Electron capture from Be³⁺ (n = 3) into Al¹²⁺ (n = 8)

An electron in ℝ³ has H = −½Δ − 13/r_A − 4/r_B in atomic units, with A and B fixed R apart. In ξ = (r_A+r_B)/R and η = (r_B−r_A)/R, the level 9lπ of AlBe¹⁶⁺ has axial angular momentum m = 1, no node in ξ and 7 nodes in η, and 10mπ has one more in η (the names are those of the united atom). How close do their energies E come for 15 ≤ R ≤ 23?

Bounds are rounded outwards (lower ones down, upper ones up). Percentages and the tables' bounds on the gap come from the printed numbers.

A's n = 8 parabolic state with n₁ = 0, n₂ = 6 has E ≈ −169/128 − 4/R − 288/(13R²) − 115.9/R³, and B's n = 3 state with n₂ = 1 has E ≈ −8/9 − 13/R − 117/(8R²) + 117/(16R³). To order 1/R these uncertified curves meet at 9/(497/1152) = 20.9, and with all their terms at 19.2. Their combinations have 6 + 1 = 7 or 8 nodes in η.

With E = −2p²/R², 2r_Ar_B(H−E) is the sum of X = −∂(ξ²−1)∂ + 1/(ξ²−1) + p²(ξ²−1) − 17Rξ on ξ > 1 and Y = −∂(1−η²)∂ + 1/(1−η²) + p²(1−η²) − 9Rη on |η| < 1. Both levels use X's lowest eigenvalue α, with Y's eighth or ninth β. Those never coincide, so 9lπ and 10mπ can't cross. As α + β grows with p and vanishes at a level, the level is above a trial energy exactly when α + β > 0 there. On Laguerre and Legendre series, X and Y are diagonal plus a sum of squares. Dropping the squares beyond a cut gives exact floors under α and β, and zeroing the coefficients beyond it gives ceilings.
At R = 18.96 and p = 17.06, 9lπ has α ≤ −273.25 and β ≤ 273.11, so α + β ≤ −0.14, and 10mπ has α ≥ −273.26 and β ≥ 273.30, so α + β ≥ 0.04. In Y, 291.0(1−η²) − 170.6η crests at η = −0.29 with the value 316.0, 42.9 above 9lπ's β ≈ 273.1, so the electron has to tunnel from B to A.

At 18.96, cuts at N Laguerre and L Legendre terms give:
N | L | 9lπ | 10mπ | apart by at least | time
2 | 16 | [−2.70, −1.61] | [−2.64, −1.45] | overlap | 20 ms
2 | 18 | [−2.64, −1.61] | [−2.07, −1.53] | overlap | 20 ms
2 | 20 | [−1.719, −1.618] | [−1.677, −1.588] | overlap | 20 ms
3 | 23 | [−1.6287, −1.6198] | [−1.6200, −1.6175] | overlap | 20 ms
3 | 26 | [−1.62090, −1.62043] | [−1.61923, −1.61875] | 0.0012 | 20 ms
4 | 29 | [−1.62047, −1.62046] | [−1.61879, −1.61878] | 0.00167 | 20 ms

From 15 to 23 the two trade places. The last column has each one's probability (uncertified) of being on B's side of the crest in Y's potential.
R | 9lπ | 10mπ | gap ≤ | on B
15 | [−1.837, −1.836] | [−1.750, −1.749] | 0.088 | 0.94, 0.09
18.8 | [−1.6266, −1.6265] | [−1.6232, −1.6231] | 0.0035 | 0.91, 0.09
18.9 | [−1.6226, −1.6225] | [−1.6206, −1.6205] | 0.0021 | 0.73, 0.27
18.96 | [−1.620466, −1.620465] | [−1.618781, −1.618780] | 0.00169 | 0.44, 0.56
19.02 | [−1.6188, −1.6187] | [−1.6167, −1.6166] | 0.0022 | 0.18, 0.82
19.2 | [−1.6145, −1.6144] | [−1.6096, −1.6095] | 0.0050 | 0.02, 0.98
23 | [−1.550, −1.549] | [−1.484, −1.483] | 0.067 | <0.01, >0.99

A table says nothing between its rows, but the product RE falls as R grows, by the virial theorem. So on a stretch [x, y] the gap is at least (y × 10mπ's floor at y − x × 9lπ's ceiling at x)/y. For instance,
on [22.04, 23], (22.04×1.562 − 23×1.484)/23 ≥ 0.0128;
on [21.32, 22.04], (21.32×1.574 − 22.04×1.511)/22.04 ≥ 0.0115;
on [20.77, 21.32], (20.77×1.583 − 21.32×1.534)/21.32 ≥ 0.00816;
on [18.965, 18.975], (18.965×1.6203 − 18.975×1.61828)/18.975 ≥ 0.00116;
on [18.955, 18.965], (18.955×1.62062 − 18.965×1.61862)/18.965 ≥ 0.00114;
on [18.945, 18.955], (18.945×1.62095 − 18.955×1.61895)/18.955 ≥ 0.00114;
on [15.49, 16.35], (15.49×1.802 − 16.35×1.696)/16.35 ≥ 0.0112;
on [15, 15.49], (15×1.836 − 15.49×1.729)/15.49 ≥ 0.0489.
45 stretches prove a gap of at least 0.00100, 79 stretches (2.5 s) prove 0.00155, and 138 stretches (4.4 s) prove 0.00165. So the least gap is in [0.00165, 0.00169], which fixes it to 2.4%; its top end is 0.19% of Be³⁺'s n = 3 binding energy.

The slopes of the two series differ by 9/R² − 15.1/R³ − 370/R⁴ = 0.0199 at R = 19.0. With that, Landau–Zener theory (no bound) gives even odds of capture in one passage at the radial speed π(0.00169)²/(2 ln 2 × 0.0199) = 0.00033.